Is ClNCO linear or bent?

Let ρ be the departure of the Cl–N–C angle of ClNCO from 180°, in radians, and model the bend as motion in a whole plane with radius ρ. In cm⁻¹,

H = −1.53∇² + V, V = −5747ρ² + 2470ρ⁴.

V was fitted to CCSD(T)/def2-TZVPP energies along a relaxed scan, cut at ρ = 1.3 to suit the fit (rms error 60 cm⁻¹), and K = 1.53 comes from the mass-weighted length of that path's inner part; the rounded numbers define H. Its levels E(n, ℓ) have n radial nodes and angular momentum ℓ. Bound γ = 1 − 4[E(0,1) − E(0,0)]/[E(1,0) − E(0,0)], which is −1 for a harmonic linear molecule and +1 for a rigidly bent one. All claims are about this model, not about experiment.

Bounds, including derived ones, are rounded outwards (lower ones down, upper ones up). Slacks come from the printed numbers.

V is lowest, −3342.9, at an angle of 118.2°. Put t = ρ². The uncertainty relation in sector ℓ is ⟨−∇²⟩⟨t⟩ ≥ (ℓ + 1)², so a line under V(t) gives a bound. V exceeds its tangent at t = b by 2470(t − b)². For ℓ = 0, b = 1.1636 gives −3344.29 + 2√(1.53·1.184), so E(0,0) ≥ −3342. For ℓ = 1, b = 1.1643 gives −3348.32 + 4√(1.53·4.642), so E(0,1) ≥ −3338. For ℓ = 2, b = 1.1654 gives −3354.65 + 6√(1.53·10.076), so E(0,2) ≥ −3332.

From above, the radial function ρ^p exp(−kt) has ⟨tʲ⟩ = (p + 1)…(p + j)/(2k)ʲ and kinetic energy 2Kk(1 + ℓ²/p), or 2Kk at ℓ = 0. For ℓ = 0, p = 49 and k = 21.7 give kinetic energy 66.402 and ⟨V⟩ = −6620.968 + 3343.934, so E(0,0) ≤ −3210.63. For ℓ = 1, p = 49 and k = 21.7 give kinetic energy 67.757 and ⟨V⟩ = −6620.968 + 3343.934, so E(0,1) ≤ −3209.27. For ℓ = 2, p = 49 and k = 21.7 give kinetic energy 71.823 and ⟨V⟩ = −6620.968 + 3343.934, so E(0,2) ≤ −3205.21.

Barta's bound, the least local energy Hψ/ψ of a nodeless radial function, can follow the shape of V. The function exp(−32.83t)(1 + 1.46t)^60 has local energy

(−335.192 − 23518.8t + 18249.8t² − 19098.3t³ + 5265.05t⁴)/(1 + 1.46t)²,

which dips to −3216.53 at t = 0.62 and −3216.80 at t = 1.2. The table gives its minimum, checked by Sturm's theorem, and each bound's slack, which is its distance to the opposite bound in the last row of the final table, relative to the zero-point energy 131.6.

ℓ | Barta's function | bound | slack | slack of the tangent | slack from above
0 | exp(−32.83t)(1 + 1.46t)^60 | −3216.8 | 4.2% | 99% | 0.52%
1 | ρ exp(−32.95t)(1 + 1.42t)^60 | −3215.8 | 4.4% | 97% | 0.52%
2 | ρ² exp(−33.03t)(1 + 1.38t)^60 | −3212.0 | 4.6% | 96% | 0.51%

E(1,0) has a node, so Barta's bound does not reach it. Write V = −4841.2 + 1169ρ² + 2470(ρ² − 1.4)², and replace the square of R = ρ² − 1.4 by RPR ≤ R², where P projects on N states of the oscillator in front, as Bazley and Fox do. That lowers every level and leaves a finite matrix. With Ritz values from above, in N + 1 states:

N | E(0,0) | E(0,1) | E(0,2) | E(1,0) | γ | time
4 | [−4083, −1962] | [−4000, −2148] | [−3916, −2308] | [−3911, −1101] | no bound | 10 ms
8 | [−3433, −3056] | [−3360, −3113] | [−3294, −3151] | [−3235, −2474] | no bound | 20 ms
12 | [−3217.5, −3209.4] | [−3212.0, −3209.1] | [−3206.65, −3205.64] | [−2990, −2939] | [0.84, 1.00] | 20 ms
16 | [−3211.374, −3211.291] | [−3209.998, −3209.938] | [−3205.902, −3205.880] | [−2950.60, −2950.01] | [0.9779, 0.9803] | 30 ms
20 | [−3211.3093, −3211.3083] | [−3209.9528, −3209.9521] | [−3205.8855, −3205.8852] | [−2950.1634, −2950.1540] | [0.979211, 0.979239] | 30 ms
24 | [−3211.3086, −3211.3085] | [−3209.9523, −3209.9522] | [−3205.8853, −3205.8852] | [−2950.1565, −2950.1561] | [0.979224, 0.979228] | 40 ms

So in this model ClNCO is close to the bent limit. Its ground level lies below the barrier to linearity, by about 3210 cm⁻¹. E(1,0) − E(0,2), which is zero for an oscillator, lies in [255.72, 255.73].

Gaps and ratios use the printed bounds unless stated. Intermediate decimals and uncertified values are each rounded from full precision. The verdict uses the row N = 24.